Diamagnetism and the Landau bound combined

(a) A particle in the plane has H = Π² + V, where Π = p − A and ħ = 2m = 1. The field curl A is B = 6, and V = 4r² − 1/(2r). Enclose its lowest energy E₀ over all angular momenta.
(b) As in (a), with V = 4r² − 1/r.

Bounds are rounded outwards (lower ones down, upper ones up). Gaps and percentages come from the rounded numbers as printed.

(a) As [Π₁, Π₂] = iB, Π² − B is a square. By the diamagnetic inequality also Π² ≥ div W − W² for any radial field W, with div W = W′ + W/r. Mixing them in shares θ and 1 − θ gives H ≥ U = V + θB + (1 − θ)(div W − W²).

θ = 0 with W = 3r/2 + 1/2 has
  U = 4r² − 1/(2r) + (−9r²/4 − 3r/2 + 11/4 + 1/(2r)) = 7r²/4 − 3r/2 + 11/4
  U − 17/7 = 7r²/4 − 3r/2 + 9/28 = (7/4)(r − 3/7)² ≥ 0
so E₀ ≥ 17/7 > 2.42.

θ = 2/3 with W = 2r + 3/2 has
  U = 4r² − 1/(2r) + (2/3)·6 + (1/3)(−4r² − 6r + 7/4 + 3/(2r)) = 8r²/3 − 2r + 55/12
  U − 21/5 = 8r²/3 − 2r + 23/60 = (8/3)(r − 3/8)² + 1/120 ≥ 0
so E₀ ≥ 21/5 = 4.2.

Upper bound. Take A azimuthal, of size 3r. Radial states see the potential 13r² − 1/(2r). The state ψ = e^(−a²r²/2) has ⟨rⁿ⁺²⟩/⟨rⁿ⟩ = (n + 2)/(2a²) and ⟨r⟩ = √π/(2a), and kinetic energy a². So ⟨H⟩ = a² + 13/a² − √π·a/2, which has a minimum near a = 2.02, and a = 2 gives E₀ ≤ 4 + 13/4 − √π = 29/4 − √π < 5.48.

So 4.20 ≤ E₀ ≤ 5.48, a gap of 20% of ⟨Π²⟩ (6.33). Numerically (uncertified) E₀ ≈ 5.436. On the same scale the lower bounds 2.42 and 4.20 miss it by 48% and 20%, and the upper by 0.70%.

(b) θ = 0 with W = r + 1 has
  U = 4r² − 1/r + (−r² − 2r + 1 + 1/r) = 3r² − 2r + 1
  U − 2/3 = 3r² − 2r + 1/3 = 3(r − 1/3)² ≥ 0
so E₀ ≥ 2/3 > 0.66.

θ = 1/2 with W = r + 2 has
  U = 4r² − 1/r + (1/2)·6 + (1/2)(−r² − 4r − 2 + 2/r) = 7r²/2 − 2r + 2
  U − 12/7 = 7r²/2 − 2r + 2/7 = (7/2)(r − 2/7)² ≥ 0
so E₀ ≥ 12/7 > 1.71.

Upper bound. Take A azimuthal, of size 3r. Radial states see the potential 13r² − 1/r. The state ψ = e^(−a²r²/2) has ⟨rⁿ⁺²⟩/⟨rⁿ⟩ = (n + 2)/(2a²) and ⟨r⟩ = √π/(2a), and kinetic energy a². So ⟨H⟩ = a² + 13/a² − √π·a, which has a minimum near a = 2.17, and a = 2 gives E₀ ≤ 4 + 13/4 − 2√π = 29/4 − 2√π < 3.71.

So 1.71 ≤ E₀ ≤ 3.71, a gap of 29% of ⟨Π²⟩ (6.80). Numerically (uncertified) E₀ ≈ 3.454. On the same scale the lower bounds 0.66 and 1.71 miss it by 41% and 26%, and the upper by 3.8%.